A ±J spin glass on the triangular lattice, repeating every 12 sites

The infinite triangular lattice consists of the integer points (x, y), with metric R² = x² + xy + y². Spins σ = ±1 have H = −Σ J σσ′, with bonds on the pairs at R² = 1. The couplings have periods (4,0) and (0,3). Counting x from 0 along each row, the rows y = 0 to 2 of a cell are abcd, efgh, ijkl. Two letters name a bond, which may cross into the next cell. Unless listed, J = 1.

Sample 1: J = −1 on ad, aj, cg, ei, fj, gh, ij, il.
Sample 2: J = −1 on aj, bc, ck, cl, di, el, fj, gk, hk, hl, kl.
Sample 3: J = −1 on ad, ae, ah, ai, bf, bj, bk, cf, dg, dh, dl, el, gj, hl.
Sample 4: J = −1 on ai, bc, cf, ck, di, ef, ei, el, fi, gh, gj, gk.

Bound each sample's ground-state energy per cell, E₀, over all configurations of the infinite lattice.

Per cell, E = −S + 2W, where S is the sum of the strengths |J|, and W is that sum over the broken (positive) terms. A loop with a negative product of J is frustrated: it must break a bond. If such loops are weighted so that those through each term add to at most its strength, their total weight is at most W. Those tried here repeat no letter, and loops must close in the infinite lattice.

Sample 1 has S = 36. Its shortest candidates have 3 terms (abj, adh, adi, cdg, cfg, dgh, dil, efi, fgj, ghk), and the best weights give W ≥ 7. Breaking ab, ah, cd, di, ef, fg, gh in every cell would pay for these, but gives aebj no break. Allowing up to 4, 5 terms (26, 64 candidates) gives 15/2, 8.
The certificate puts weight 1 on adh, cdg, dil, efi, fgj, ghk, abji, aebkj. So E₀ ≥ −36 + 2·8 = −20.
Setting σ = +1 on the whole cell breaks ad, aj, cg, ei, fj, gh, ij, il, so W = 8 and E₀ = −20. The shortest loops proved 88% of W. A ground state can break terms with spare strength only at zero density, and here these are bc, bf, cf, ck, cl, eh, el, hl, kl.

Sample 2 has S = 36. Its shortest candidates have 3 terms (abj, adi, aij, bcf, cdl, ckl, dil, eil, fgj, fij, gjk, hkl), and the best weights give W ≥ 8. Breaking ad, aj, bc, cd, fi, gj, il, kl in every cell would pay for these, but gives ahdi no break. Allowing up to 4, 5 terms (28, 66 candidates) gives 17/2, 9.
The certificate puts weight 1 on abj, adi, cdl, eil, fij, gjk, hkl, bcfe, bfgck. So E₀ ≥ −36 + 2·9 = −18.
Setting σ = +1 only on j, k breaks bc, bj, bk, cl, di, el, gj, hl, ij, so W = 9 and E₀ = −18. The shortest loops proved 89% of W. Strength is spare on ae, ah, dg, dh, eh, gh.

Sample 3 has S = 36. Its shortest candidates have 3 terms (abe, abj, adh, aij, bck, bef, cdg, cdl, cfg, dil, eil, fgj, gjk, hkl), and the best weights give W ≥ 9. Breaking ad, aj, bc, be, cd, cf, gj, hk, il in every cell would pay for these, but gives ahdi no break. Allowing up to 4, 5 terms (38, 70 candidates) gives 19/2, 10.
The certificate puts weight 1 on abj, bef, bck, cfg, cdl, eil, gjk, hkl, adgh, aehdi. So E₀ ≥ −36 + 2·10 = −16.
Setting σ = +1 only on a, b, d breaks ad, aj, bc, be, cd, cf, di, el, gj, hl, so W = 10 and E₀ = −16. The shortest loops proved 90% of W. Strength is spare on fi, fj, ij.

Sample 4 has S = 36. Its shortest candidates have 3 terms (aij, bef, cfg, ckl, dgh, dil, efi, ehl, fgj, fij), and the best weights give W ≥ 7. Breaking ck, dg, di, ef, eh, fg, ij in every cell would pay for these, but gives aelh no break. Allowing up to 4, 5 terms (30, 74 candidates) gives 15/2, 8.
The certificate puts weight 1 on aij, ckl, dil, efi, ehl, fgj, cdhg, adgkh. So E₀ ≥ −36 + 2·8 = −20.
Setting σ = −1 only on c, g, i breaks cd, cl, dg, ef, el, fg, ij, il, so W = 8 and E₀ = −20. The shortest loops proved 88% of W. Strength is spare on ab, ae, bc, be, bf, bj, bk, cf, jk.

All this took 0.4 s, with the cell's loops already listed.